Is there a gap in a qutrit chain with the move 01 ↔ 02?

Each site of an infinite chain has the states |0⟩, |1⟩, |2⟩, and H = Σhᵢ, where hᵢ acts on 2 consecutive sites as P₁ + P₂, with orthogonal projectors on
P₁: 2|01⟩ − |02⟩
P₂: |12⟩
Bound Δ, the infimum of the positive spectrum over all finite defects and domain walls between zero-energy states.

All bounds are rounded outwards (lower ones down, upper ones up). The percentage width comes from the printed bounds.

The moves conserve the count N(1) + N(2). Up to period 3, the repeating patterns on which no term acts are 0, 1 and 2.

Upper bounds. H maps a finite defect in such patterns only to other shapes and positions of it, and any positive level among these is at least Δ. A search of thousands of defects for low levels gave these examples:
- …111 20 222… and …111 201 222… form a closed class, which stays in place. On it 5H = [[6,−2], [−2,14]]. Here the lowest level is (10 − 2√5)/5 ≤ 1.106.
- …111 222… cannot move. On it H = 1.
- …000 222… and …000 1 222… form a closed class, which stays in place. On it 5H = [[1,−2], [−2,9]]. Here the lowest level is (5 − 2√5)/5 ≤ 0.105573.

On 3 sites, h₁+h₂ splits the strings on which it acts into connected classes:
001 002 (and 4 more with this spectrum): [[4,−2], [−2,1]]/5, eigenvalues 0, 1
012 022: [[9,−2], [−2,1]]/5, characteristic polynomial 5x² − 10x + 1, eigenvalues (5 − 2√5)/5, (5 + 2√5)/5
112 (and 4 more with this spectrum): 1

A short certificate, checked exactly, is M = {h₁,h₂} + ΣᵢΣ_P aᵢ(P) Pᵢ ≥ 0, where h = ΣP:
projector | a₁, a₂ | 1 − Σa
P₁ | 0.9, 0.01 | 0.09
P₂ | 0.01, 0.9 | 0.09
The anticommutators have total weight 1 at distance 1, as in H², and farther terms commute and have products ≥ 0. So the translates of M add up to at most H² − 0.09H, and Δ ≥ 0.09. On each class of connected states on which a term acts, M is
001 002 (and 2 more with this spectrum): [[4,−2], [−2,1]]/500, eigenvalues 0, 1/100
010 020 (and 1 more with this spectrum): [[36,−18], [−18,9]]/50, eigenvalues 0, 9/10
012 022: [[161,−38], [−38,9]]/50, characteristic polynomial 500x² − 1700x + 1, eigenvalues (85 − 38√5)/50, (85 + 38√5)/50
112 (and 1 more with this spectrum): 9/10
120 (and 2 more with this spectrum): 1/100

Lower bounds. Let εₘ be the least nonzero level of m consecutive terms with open ends. Terms more than 1 apart commute, so their products are ≥ 0, and ‖h‖ ≤ 1. Squaring the block and adding its translates, as Knabe did, then gives Δ ≥ (mεₘ − 1)/(m − 1), which no length below makes positive. More flexibly, a semidefinite program makes Σᵢⱼhᵢhⱼ/(m − |i − j|) − γΣhᵢ/m + Y⊗1 − 1⊗Y ≥ 0 on the block, where Y acts on the excited states of m − 1 terms, within each class of strings that they connect. Over all translates Y cancels and only distant products are missing, so H² ≥ γH and Δ ≥ γ.
m | largest matrix | εₘ ≥ | in the class of | unknowns in Y | γ | seconds
2 | 2 | 0.1055 | 012 | 2 | 0.105572 | 0.04
3 | 4 | 0.1055 | 0012 | – | not run | 0.01
4 | 4 | 0.1055 | 00012 | – | not run | 0.03
5 | 8 | 0.1055 | 000012 | – | not run | 0.08
6 | 8 | 0.1055 | 0000012 | – | not run | 0.2

What mattered at m = 2. Each version of that inequality is limited by a worst block state (uncertified), whose products at distance 0, 1, … add up to about the best γ, in units of its energy.
version | % of its energy in the leading parts of h | products by distance | γ
Y = 0 | P₁: 50, P₂: 50 | 1.000, −1.789 | none
full | P₁: 50, P₂: 50 | 1.000, −0.894 | 0.105572

So 0.105572 ≤ Δ ≤ 0.105573, a width of under 0.001% of the upper bound.